Carrying a lower bound's operators from one molecule to another: one C–H σ bond and two lone pairs of the molecule C=NCl

The molecule CH₂ClN (SMILES C=NCl). Bond lengths in Å: C–H5 1.09. We keep 6 electrons in 4 localized RHF/6-31G orbitals, and freeze the other 26. Filled in the mean field: 1 = σ(C–H5), 2 = sp(N), 3 = p(Cl). Empty: 4 = σ*(C–H5).

Let a_p and b_p remove an up and a down electron from orbital p, and E_pq = a_p†a_q + b_p†b_q. Then H = Σ h_pq E_pq + ½ Σ (pq|rs) (E_pq E_rs − δ_qr E_ps) is defined by these rounded integrals, with h_pq = h_qp and (pq|rs) = (qp|rs) = (rs|pq). Any others are set to zero. That can drop small repulsion integrals, apart from their mean field, which we add to h. With that and the rounding, this H is only a model of the active space. Energies are in millihartree.
h11 = −2344, h22 = −2428, h33 = −1922, h44 = −1430, h12 = 67, h14 = −114, h24 = −28
(11|11) = 696, (11|22) = 254, (11|33) = 195, (11|44) = 641, (22|22) = 785, (22|33) = 262, (22|44) = 265, (33|33) = 526, (33|44) = 192, (44|44) = 642
(12|12) = 3, (14|14) = 157, (24|24) = 12
(11|14) = 10, (11|24) = −32, (22|12) = −7, (22|14) = 43, (22|24) = 64, (33|12) = −2, (33|14) = 9, (33|24) = 7, (44|12) = 3, (44|14) = −13, (44|24) = −30
(12|14) = −14, (14|24) = 8

E₀ is the lowest energy of this finite-basis H for 6 electrons with total spin 0. ⟨H⟩ is linear in the moments γ_pq = ⟨E_pq⟩ and Γ(pq|rs) = ⟨E_pq E_rs⟩ − δ_qr γ_ps, the spin-free one- and two-electron reduced density matrices (RDMs). As H is real, we can take the state to be real, with γ_pq = γ_qp and Γ(pq|rs) = Γ(rs|pq) = Γ(qp|sr). Minimizing ⟨H⟩ over all values of the moments that meet a chosen set of necessary conditions is a semidefinite program, and gives a lower bound (the variational 2-RDM method, or bootstrap).

Our operators are the excitations E_pq, the triplet excitations M_pq = √6 b_p†a_q, the singlet pairs S_pq = b_q a_p + b_p a_q, the triplet pairs T_pq = √6 a_q a_p, the hole pairs S† and T†, and c_p = √2 a_p and c†. The square roots only clear fractions. Averaging a state over all directions of its spin leaves γ and Γ unchanged, so we always do so, for trial states too. Then γ and Γ determine the averages of our operators' products. Normal ordering gives
⟨E_pq†E_rs⟩ = δ_pr γ_qs + Γ(qp|rs)
⟨S_pq†S_rs⟩ = Γ(pr|qs) + Γ(ps|qr)
For holes, add 2δ_pq w_rs + 2δ_rs w_pq − δ_ps w_rq − δ_rq w_ps to each Γ(pq|rs), where w = δ − γ.

The N-representability conditions that we impose are:
- Sum rules, two for the number of electrons and one for the total spin: Σ γ_pp = 6, Σ_r Γ(pq|rr) = 5γ_pq and Σ_r Γ(pr|rq) = −γ_pq.
- Box bounds: 0 ≤ γ_pp ≤ 2, 0 ≤ Γ(pp|qq) ≤ 4, and any other γ is within ±1 and Γ within ±2.
- ⟨A†A⟩ ≥ 0 for each single operator A above.
- The square O†O has ⟨O†O⟩ ≥ 0 for every real combination O of the operators in a chosen basis, so that their moment matrix ⟨A†B⟩ is positive semidefinite. It has a block for each type of operator, and the constant 1 counts as type E. Complete blocks give the P (S, T), Q (S†, T†) and G (E, M) conditions. With only two holes, Q alone would already be exact.

This H is small enough to diagonalize, so we do that first. To make a trial state, we take the main kets of the exact lowest state, and optimize and round their amplitudes. This trial state, which we don't normalize, gives an upper bound. In its kets, pq creates the singlet pair a_p†b_q† + a_q†b_p†, and pp creates a_p†b_p†.
ψ = 500|11 22 33⟩ − 44|22 33 44⟩ + 4|12 33 44⟩ − 2|11 33 44⟩
Its energy is U ≈ −8556.908, and its correlation energy, counted from its first ket, is 13.9. The orbitals hold 1.98, 2.00, 2.00 and 0.02 electrons. By the gap we mean U minus the lower bound, and by a gain or loss a rise or fall of the lower bound. We also solve with complete blocks beforehand, and use that bound and E₀ to judge our progress and decide when to stop.

We start with an empty basis. The bound is then −10035.

At each step we look for single operators or small groups that would rule out the current minimizer, and shortlist them, mainly by cheap estimates that use ψ. We try each candidate by solving again, and keep the one that raises the bound most per operator. Those that we show or work through are picked afterwards: the winner, and a sample that favours large gains and violations. Choices are made before rounding, and ties or very near ties are broken arbitrarily. Gains, losses and computed bounds follow from the rounded gaps, so a very small gain or loss shows as zero. Moments, matrix entries, weights and other diagnostics are each rounded from unrounded values, so they can disagree in the last digits, or show as zero when small. Numbers are computed in floating point unless they are called proved. Proved bounds are rounded outwards, and the windows between them come from the printed numbers, as do percentages. By the minimizer we mean the optimal moments, taken near their analytic centre if they aren't unique.

The dual solution is a certificate: it writes ⟨H⟩ as the bound plus nonnegative terms, such as weighted squares. A term's slack is its value in ψ, so the slacks add up to the gap and show where the bound, or ψ, falls short. In a tight certificate, an operator's square can therefore have a large weight only if the operator nearly annihilates ψ. A certificate's split into squares isn't unique, so squares that we quote in different places can come from different splits. In tables, O combines the new operators, and perhaps some already in the basis, so that its square has a negative average at the minimizer.

Step 1. The gap is 1478. We try 22 candidates, and show 7.
Terms with most slack, taking at most one from each block: 157(2 + Γ(14|14)) has 287; 136(2 + Γ(22|24)) has 271.
The off-diagonal moments that lower the minimizer's energy most, relative to ψ, are Γ(14|14) = −2 (−0.17 in ψ; coefficient 157 in ⟨H⟩, counting every term with this moment), Γ(22|24) = −2 (0.00 in ψ; coefficient 128 in ⟨H⟩) and Γ(14|22) = −2 (0.00 in ψ; coefficient 86 in ⟨H⟩).
add | O | ⟨O†O⟩ | in ψ | gain
E14, E41 | E14 + 0.6 E41 | −1.7 | 0.52 | 290
M11, M21, M24 | M21 − M24 − 0.9 M11 | −38 | <0.1 | 261
M21, M22, M24 | M21 + 0.9 M22 − 0.9 M24 | −39 | <0.1 | 563
M22, M24 | M22 − M24 | −12 | <0.1 | 376
M32, M34 | M32 − M34 | −12 | 0 | 45
S11†, S24†, S44† | S11† − S24† + 0.7 S44† | −17 | 1.5 | 471
S11†, S44† | S11† + 0.6 S44† | −3.4 | 1.0 | 300
We keep M22 and M24. Since M24 puts an electron into the nearly full sp(N), it nearly annihilates ψ, and its square averages to only 0.0005 there. The new certificate has M24 in the square of M24 − 0.58 M22, with weight 54.

Steps 2 to 8, showing only what we keep:
step | gap | add | O | ⟨O†O⟩ | in ψ | gain
2 | 1102 | M21 | M21 + M22 | −17 | <0.1 | 187
3 | 915 | M41 | M24 − 0.6 M41 | −5.0 | 2.1 | 155
4 | 760 | M14 | M14 + M21 | −12 | <0.1 | 392
5 | 368 | M44 | M24 + M44 | −12 | <0.1 | 185
6 | 182.7 | M12 | M12 − M21 | −12 | 0.1 | 124.5
7 | 58.2 | M11 | M11 − M21 | −12 | <0.1 | 34.0
8 | 24.21 | M42 | M24 − 0.6 M42 | −5.1 | 2.1 | 24.02

With 9 operators added, the gap is 0.193. We stop here, and accept this gap against the 0.011 that complete blocks would leave. We try removing each operator in turn, but drop none.

The sum-of-squares certificate for the conditions that we chose, rounded to rational numbers and verified in exact arithmetic, proves E₀ ≥ −8557.102. These are some of its main squares:
weight | operator | slack
296 | M14 − 0.09 M41 + 0.07 M12 + 0.04 M22 + … | 0.087
270 | M21 − 0.08 M24 − 0.06 M11 + 0.04 M44 + … | 0.023
181 | M24 − 0.1 M22 + 0.07 M44 − 0.03 M11 + … | 0.060
103 | M44 − 0.65 M11 + 0.37 M22 − 0.14 M12 + … | 0.018
To see why M14 and M41 go together, note that M14|22 33 44⟩ = −M41|11 22 33⟩. These kets have amplitudes −44 and 500 in ψ, so they cancel in M14 − 0.088 M41. Its square averages to 0.00038 in ψ, against 0.046 for M14 alone.
Since M21 puts an electron into the nearly full sp(N), it nearly annihilates ψ, and its square averages to only 0.0001 there.

With the trial state, we have proved −8557.102 ≤ E₀ ≤ −8556.908, a window of 0.194, or 1.4% of ψ's correlation energy. Our earlier diagonalization gave E₀ ≈ −8556.919, so the lower bound is off by 0.183 and the upper by 0.011.

The next molecule: The nitrite ion (NO₂⁻, SMILES O=N[O-], with its heavy atoms numbered from the left), with its N–O3 bond stretched from 1.27 to 1.80 Å. It lies in the xy plane. We keep 6 electrons in 4 localized RHF/6-31G* orbitals, and freeze the other 18. Filled in the mean field: 1 = σ(N–O3), 2 = pz(O3), 3 = p(O1). Empty: 4 = σ*(N–O3). We choose molecules whose active orbitals, when localized, have the same pattern of σ and π bonds, if any. We number each one's orbitals to match the last as well as we can, by their integrals and mean-field density, and carry each operator over by those numbers. H now has these integrals:
h11 = −2473, h22 = −2211, h33 = −2101, h44 = −2145, h13 = −67, h14 = 105, h34 = −72
(11|11) = 637, (11|22) = 445, (11|33) = 315, (11|44) = 563, (22|22) = 733, (22|33) = 213, (22|44) = 580, (33|33) = 765, (33|44) = 288, (44|44) = 635
(12|12) = 17, (13|13) = 7, (14|14) = 187, (24|24) = 28, (34|34) = 27
(11|14) = 74, (11|34) = 35, (22|13) = −33, (22|14) = −163, (22|34) = 62, (33|13) = 20, (33|14) = 62, (33|34) = −89, (44|13) = −20, (44|14) = −66, (44|34) = 54
(12|23) = −3, (12|24) = −18, (13|14) = 29, (13|34) = −6, (14|34) = −26, (23|24) = 5

As before, we first diagonalize H, solve with complete blocks, and make a trial state:
ψ = 100|11 22 33⟩ − 20|22 33 44⟩ − 5|11 33 44⟩ − 5|13 22 44⟩ − 4|14 22 33⟩ − 2|11 22 44⟩
Its energy is U ≈ −7632.284, and its correlation energy, counted from its first ket, is 41. The orbitals hold 1.92, 2.00, 1.99 and 0.09 electrons.

With the same 9 operators, the bound is −9802 and the gap is 2170. This is what removing some of them would lose, for the last H and for this one:
operator | loss before | loss now
M11 | 34.0 | 41
M12 | 89.6 | 288
M14 | 337 | 485
M21 | 110.6 | 289
M22 | 316 | 177
M24 | 129.8 | 311
M41 | 300 | 316
M42 | 24.02 | 254
M44 | 258.0 | 126

Step 1. The gap is 2170. We try 22 candidates, and show 7.
Off the diagonal, the energy is lowered most by Γ(14|22) = 1.16 (−0.12 in ψ; coefficient −326 in ⟨H⟩), Γ(33|34) = 2 (0.00 in ψ; coefficient −178 in ⟨H⟩), Γ(22|34) = −2 (−0.01 in ψ; coefficient 124 in ⟨H⟩) and Γ(14|33) = −2 (−0.12 in ψ; coefficient 124 in ⟨H⟩).
add | O | ⟨O†O⟩ | in ψ | gain
M31 | M31 + 0.9 M44 | −10 | <0.1 | 420
M31, M34 | M44 + 0.9 M31 − 0.9 M34 | −25 | <0.1 | 1502
M32 | M32 − 0.9 M24 | −10 | <0.1 | 191
M34 | M34 − 0.9 M44 | −10 | <0.1 | 1023
S14, S34, S44 | S34 − 0.8 S14 + 0.7 S44 | −10 | 0.1 | 224
S33, S34 | S34 − 0.7 S33 | −2.5 | 2.0 | 258
S33†, S34† | S33† − S34† | −11 | <0.1 | 691
We keep M34, which moves an electron from σ*(N–O3) to p(O1) and flips its spin. Note that M34|13 22 44⟩ = M41|11 22 33⟩. These kets have amplitudes −5 and 100 in ψ, so they cancel in M34 + 0.05 M41. Its square averages to 0.0023 in ψ, against 0.017 for M34 alone. The new certificate has M34 in the square of M34 − 0.41 M11 − 0.34 M44 + 0.06 M41 + …, with weight 142, and its cross terms with M34 supply all of the coefficient −52 of Γ(14|34) in ⟨H⟩.

Step 2. The gap is 1147. We try 22 candidates, and show 6.
Terms with most slack: the square of M12 + 0.6 M42 − 0.15 M21 + … with weight 106 has 267; 89(2 − Γ(13|22)) has 174; 75(2 + Γ(14|33)) has 140.
Off the diagonal, the energy is lowered most by Γ(14|22) = 1.17 (−0.12 in ψ; coefficient −326 in ⟨H⟩), Γ(22|34) = −2 (−0.01 in ψ; coefficient 124 in ⟨H⟩), Γ(14|33) = −2 (−0.12 in ψ; coefficient 124 in ⟨H⟩) and Γ(14|41) = −0.75 (−0.01 in ψ; coefficient 187 in ⟨H⟩).
add | O | ⟨O†O⟩ | in ψ | gain
E14, E31 | E31 + 0.9 E14 | −3.3 | 0.08 | 110
M13, M31, M43 | M13 − M31 + M34 − 0.9 M43 | −53 | 4.4 | 815
M31 | M11 + M31 | −12 | <0.1 | 479
S11†, S34† | S34† + 0.9 S11† | −6.7 | 0.12 | 115
S13†, S33† | S13† + S33† | −9.0 | <0.01 | 87
T13†, T34† | T13† − T34† | −5.3 | 0 | 421
We keep M31, which moves an electron from σ(N–O3) to p(O1) and flips its spin.

Steps 3 to 8, showing only what we keep:
step | gap | add | O | ⟨O†O⟩ | in ψ | gain
3 | 668 | M13 | M13 − 0.9 M31 | −8.9 | 0.28 | 267
4 | 401 | T12†, T24† | T12† + T24† | −5.3 | 0 | 219
5 | 181.6 | M32 | M21 + M32 | −11 | 0.1 | 61.8
6 | 119.8 | M43 | M34 − 0.8 M43 | −7.2 | 3.5 | 51.1
7 | 68.7 | S11†, S14† | S11† + S14† | −1.0 | 0.10 | 45.0
8 | 23.71 | T23† | T23† + T24† | −0.77 | 0 | 10.63

With 10 operators added, the gap is 13.08. We stop here to keep the program small. We try removing each operator in turn, but drop none.

The sum-of-squares certificate for the conditions that we chose, rounded to rational numbers and verified in exact arithmetic, proves E₀ ≥ −7645.36. These are some of its main squares:
weight | operator | slack
266 | S14† + 0.28 S11† | 0.3
144 | M14 + 0.37 M22 − 0.22 M41 + 0.15 M34 + … | 0.5
100 | M34 − 0.66 M22 − 0.51 M44 − 0.46 M11 + … | 0.8
21 | M24 + 0.45 M21 + 0.41 M12 − 0.22 M42 | 3.4
Note that M14|22 33 44⟩ = −M41|11 22 33⟩. These kets have amplitudes −20 and 100 in ψ, so they cancel in M14 − 0.2 M41. Its square averages to 0.014 in ψ, against 0.24 for M14 alone.

With the trial state, we have proved −7645.36 ≤ E₀ ≤ −7632.28, a window of 13.08, or 32% of ψ's correlation energy. Our earlier diagonalization gave E₀ ≈ −7632.48, so the lower bound is off by 12.88 and the upper by 0.20.

The next molecule: The molecule C₂N₂Se (SMILES N#C[Se]C#N, with its heavy atoms numbered from the left), with its Se–C4 bond stretched from 1.83 to 2.75 Å. We keep 6 electrons in 4 localized RHF/def2-SVP orbitals, and freeze the other 54. Filled in the mean field: 1 = σ(Se–C4), 2 = s(Se), 3 = p(Se). Empty: 4 = σ*(Se–C4). H now has these integrals:
h11 = −2061, h22 = −2670, h33 = −2189, h44 = −2013, h12 = −87, h14 = −183, h24 = −82
(11|11) = 470, (11|22) = 273, (11|33) = 262, (11|44) = 380, (22|22) = 523, (22|33) = 429, (22|44) = 365, (33|33) = 429, (33|44) = 329, (44|44) = 385
(12|12) = 21, (13|13) = 8, (14|14) = 123, (23|23) = 87, (24|24) = 62, (34|34) = 17
(11|12) = 24, (11|14) = −101, (11|24) = 43, (22|12) = −6, (22|14) = 92, (22|24) = −7, (33|12) = 3, (33|14) = 73, (33|24) = 4, (44|12) = 11, (44|14) = −11, (44|24) = 18
(12|24) = 35, (13|23) = 3, (13|34) = 11, (14|24) = −8, (23|34) = 5

As before, we first diagonalize H, solve with complete blocks, and make a trial state:
ψ = 50|11 22 33⟩ − 12|22 33 44⟩ + 3|14 22 33⟩ − 2|11 33 44⟩ − 2|12 33 44⟩
Its energy is U ≈ −8826.316, and its correlation energy, counted from its first ket, is 32. The orbitals hold 1.88, 1.99, 2.00 and 0.12 electrons, each rounded separately.

With the same 19 operators, the bound is −9022.3 and the gap is 196.0. This is what removing some of them would lose, for the last H and for this one:
operator | loss before | loss now
M22 | 253.7 | 82.8
M24 | 74.3 | 180
M41 | 333 | 201
M44 | 574 | 64.0
S11† | 37.3 | 64.9
T24† | 244.0 | 4.0

Steps 1 and 2, showing only what we keep:
step | gap | add | O | ⟨O†O⟩ | in ψ | gain
1 | 196.0 | M23 | M23 − 0.9 M32 | −10 | <0.1 | 170.4
2 | 25.64 | S44† | S11† + 0.4 S44† | −0.40 | 0.10 | 20.38

Step 3. The gap is 5.26. We try 11 candidates, and show 6.
(a) The minimizer has Γ(24|42) = −0.17 (−0.12 in ψ; coefficient 62 in ⟨H⟩) and Γ(24|33) = 0.06 (0.01 in ψ; coefficient 8 in ⟨H⟩). For A = E24, B = E11 and C = E33,
⟨A†A⟩ = γ44 + Γ(24|42) = 0.021
⟨A†B⟩ = Γ(11|24) = −0.032, ⟨B†B⟩ = γ11 + Γ(11|11) = 3.70
⟨A†C⟩ = Γ(24|33) = 0.061, ⟨B†C⟩ = Γ(11|33) = 3.660, ⟨C†C⟩ = γ33 + Γ(33|33) = 3.90
So O = A + 0.3B − 0.3C has ⟨O†O⟩ = −0.010, against 0.024 in ψ.
Adding E11, E24 and E33 gains 0.02.
(b) The minimizer has Γ(12|12) = −0.022 (0.02 in ψ; coefficient 21 in ⟨H⟩), Γ(24|24) = −0.16 (−0.07 in ψ; coefficient 62 in ⟨H⟩), Γ(11|11) = 1.83 (1.87 in ψ), γ11 = 1.860, γ22 = 1.981, γ44 = 0.20, Γ(14|14) = −0.45, Γ(22|22) = 1.970 and Γ(44|44) = 0.17. For O = S22† + 0.9 S11† + 0.3 S44†,
⟨O†O⟩ = [4 − 4γ22 + 2Γ(22|22)] + 0.81[4 − 4γ11 + 2Γ(11|11)] + 0.09[4 − 4γ44 + 2Γ(44|44)] + 3.6Γ(12|12) + 1.2Γ(24|24) + 1.08Γ(14|14) = 0.02 + 0.18 + 0.32 − 0.08 − 0.19 − 0.49 = −0.24, against 0.007 in ψ.
Adding S22† gains 2.85.
Gains from other candidates: E13 and E23 → 0.15; S33† → 1.34; T13† → 1.43; T34† → 1.05.
We keep S22†, which puts a singlet pair into s(Se).

Step 4. The gap is 2.408. We try 10 candidates, and show 6.
Terms with most slack: the square of M34 + 0.48 M32 − 0.23 M23 − 0.19 M13 + … with weight 38 has 1.1.
add | O | ⟨O†O⟩ | in ψ | gain
E11, E24, E33 | E24 + 0.3 E11 − 0.3 E33 | −0.0041 | 0.024 | 0.013
E22, E24, E33 | E24 + 0.5 E22 − 0.5 E33 | −0.0045 | 0.0082 | 0.022
S12† | S12† + 0.8 S14† | −0.019 | 0.0002 | 0.820
S24† | S11† + 0.9 S24† + 0.24 S44† | −0.013 | 0 | 0.379
S33† | S11† + S33† + 0.3 S44† | −0.28 | 0.013 | 1.591
T14† | T12† + T14† | −0.10 | 0 | 0.977
We keep S33†, which puts a singlet pair into p(Se). The new certificate has S33† in the square of S22† + 0.2 S33† + 0.13 S11† + 0.09 S44† + …, with weight 128, and its cross terms with S33† supply 9.3 of the coefficient 17 of Γ(34|34) in ⟨H⟩.

With 4 operators added, the gap is 0.817. We stop here, and accept this gap against the 0.407 that complete blocks would leave. We try removing each operator in turn, and drop T23†, which adds little. The gap is then 0.817.

The sum-of-squares certificate for the conditions that we chose, rounded to rational numbers and verified in exact arithmetic, proves E₀ ≥ −8827.134. These are some of its main squares:
weight | operator | slack
149 | S14† − 0.48 S11† + 0.15 S22† − 0.06 S44† + … | 0.01
88 | M22 − 0.46 M14 + 0.28 M24 + 0.17 M12 + … | 0.05
40 | S11† + 0.24 S44† + … | 0.001
16 | M14 + 0.9 M44 − 0.29 M41 − 0.15 M11 + … | 0.06
Note that S11†|22 33 44⟩ = S44†|11 22 33⟩. These kets have amplitudes −12 and 50 in ψ, so they cancel in S11† + 0.24 S44†. Its square averages to 0 in ψ, against 0.22 for S11† alone.

With the trial state, we have proved −8827.134 ≤ E₀ ≤ −8826.316, a window of 0.818, or 2.6% of ψ's correlation energy. Our earlier diagonalization gave E₀ ≈ −8826.723, so the lower bound is off by 0.411 and the upper by 0.407.

Here is a summary, with the gap that each H has if we give it the final basis, or complete blocks:
molecule | gap at first | added | dropped | kept | gap then | with the final basis | with complete blocks
1 | 1478 | 9 | 0 | 9 | 0.193 | 0.011 | 0.011
2 | 2170 | 10 | 0 | 19 | 13.08 | 0.219 | 0.199
3 | 196.0 | 4 | 1 | 22 | 0.817 | 0.817 | 0.407